Quantum Max Cut on a triangle-free graph with 12 vertices and 21 edges

On 12 qubits, hᵢⱼ = (1 − SWAPᵢⱼ)/2 projects on a singlet. Bound the top eigenvalue λ of Σ hᵢⱼ over the 21 edges 1–2, 1–10, 1–12, 2–3, 2–5, 3–4, 3–7, 4–5, 4–8, 4–10, 5–6, 5–11, 6–7, 6–9, 7–8, 7–11, 8–9, 8–12, 9–10, 10–11, 11–12.

Bounds are rounded outwards (lower ones down, upper ones up). Percentages come from the printed bounds, and the share of λ that the matching achieves is rounded down.

Any state's score bounds λ from below. A maximum cut, {1,4,5,7,9,12} | {2,3,6,8,10,11}, misses 1–12, 2–3, 4–5, 10–11, and scores 17/2 as a product state. Singlets on the matching 1–12, 2–5, 3–7, 4–8, 6–9, 10–11 leave 1/4 on the other edges, and score 6 + 15/4 = 9.75.

From above, a star of d edges has Σh ≤ (d+1)/2, so the positive parts of 2⟨h⟩ − 1 form a fractional matching. Its dual, yᵢ + yⱼ ≥ 1 with y = 1/2 on every vertex, gives λ ≤ (21 + 6)/2 = 13.5.

Squares of Hermitian operators are nonnegative, and expand by h² = h and {hᵢⱼ, hᵢₖ} = (hᵢⱼ + hᵢₖ − hⱼₖ)/2. Images are under (1 2)(3 12)(4 11)(5 10)(6 9)(7 8).
  (2 − (h₁,₂ + h₁,₁₀ + h₁,₁₂))² = 4 − 2(h₁,₂ + h₁,₁₀ + h₁,₁₂) − 0.5(h₂,₁₀ + h₂,₁₂ + h₁₀,₁₂), weight 5, 2 images
  (5 − 2(h₃,₄ + h₄,₅ + h₄,₈ + h₄,₁₀))² = 25 − 10(h₃,₄ + h₄,₅ + h₄,₈ + h₄,₁₀) − 2(h₃,₅ + h₃,₈ + h₃,₁₀ + h₅,₈ + h₅,₁₀ + h₈,₁₀), weight 1, 2 images
  (2 − (h₅,₆ + h₆,₇ + h₆,₉))² = 4 − 2(h₅,₆ + h₆,₇ + h₆,₉) − 0.5(h₅,₇ + h₅,₉ + h₇,₉), weight 5, 2 images
  (5 − 2(h₃,₇ + h₆,₇ + h₇,₈ + h₇,₁₁))² = 25 − 10(h₃,₇ + h₆,₇ + h₇,₈ + h₇,₁₁) − 2(h₃,₆ + h₃,₈ + h₃,₁₁ + h₆,₈ + h₆,₁₁ + h₈,₁₁), weight 1, 2 images
  (5 − 2(h₁,₁₀ + h₄,₁₀ + h₉,₁₀ + h₁₀,₁₁))² = 25 − 10(h₁,₁₀ + h₄,₁₀ + h₉,₁₀ + h₁₀,₁₁) − 2(h₁,₄ + h₁,₉ + h₁,₁₁ + h₄,₉ + h₄,₁₁ + h₉,₁₁), weight 1, 2 images
  (2 − (h₁,₁₂ + h₈,₁₂ + h₁₁,₁₂))² = 4 − 2(h₁,₁₂ + h₈,₁₂ + h₁₁,₁₂) − 0.5(h₁,₈ + h₁,₁₁ + h₈,₁₁), weight 5, 2 images
The weighted sum is ≥ 0, with constant 2×5×4 + 2×25 + 2×5×4 + 2×25 + 2×25 + 2×5×4 = 270. Dropping non-edges, each coefficient of −h should reach 20:
  1–2: 2×5×2 = 20
  1–10, 2–5: 5×2 + 10 = 20
  1–12, 2–3: 2×5×2 = 20
  3–4, 11–12: 10 + 5×2 = 20
  3–7, 8–12: 10 + 5×2 = 20
  4–5, 10–11: 2×10 = 20
  4–8, 7–11: 2×10 = 20
  4–10, 5–11: 2×10 = 20
  5–6, 9–10: 5×2 + 10 = 20
  6–7, 8–9: 5×2 + 10 = 20
  6–9: 2×5×2 = 20
  7–8: 2×10 = 20
So λ ≤ 270/20 = 13.5.

Diagonalization certifies 11.9190 ≤ λ ≤ 11.9191. Measured from the lower end, the stars are 13% off and these squares 13%. At level k of a hierarchy, a semidefinite program finds the best sum of squares of degree-k polynomials in Paulis or swaps:
  Pauli level 1 (36 moments): λ ≤ 17.1954, 44% off
  swap level 1 (801 moments, 0.2 s): λ ≤ 12.4220, 4.2% off
  Pauli level 2 (801 moments, 0.5 s): λ ≤ 12.1220, 1.7% off

Uncertified ⟨h⟩ at swap level 1 (in brackets, the top eigenstate), for one edge of each symmetry class: 0.59 (0.34) on 1–2, 0.58 (0.64) on 1–10, 0.67 (0.76) on 1–12, 0.64 (0.61) on 3–4, 0.57 (0.47) on 3–7, 0.56 (0.70) on 4–5, 0.53 (0.42) on 4–8, 0.56 (0.49) on 4–10, 0.55 (0.31) on 5–6, 0.62 (0.66) on 6–7, 0.68 (0.78) on 6–9, 0.60 (0.68) on 7–8.

Total spin 6 scores 0. For each lower total spin S, the top eigenvalue, and its bound from swap level 1 with ⟨hS²⟩ = S(S+1)⟨h⟩ imposed:
  S = 5, irrep [11,1], dimension 12 − 1 = 11: x/2 ≈ 3.281, where x² − 9x + 16 = 0; bound 3.374
  S = 4, irrep [10,2], dimension 66 − 12 = 54: 6.069; bound 6.469
  S = 3, irrep [9,3], dimension 220 − 66 = 154: 8.408; bound 8.966
  S = 2, irrep [8,4], dimension 495 − 220 = 275: 10.059; bound 10.775
  S = 1, irrep [7,5], dimension 792 − 495 = 297: 11.267; bound 11.932
  S = 0, irrep [6,6], dimension 924 − 792 = 132: 11.919; bound 12.403
Only S = 0 and 1 have bounds reaching λ.

By the printed squares alone, the matching achieves 9.75/13.5 ≥ 72.2% of λ.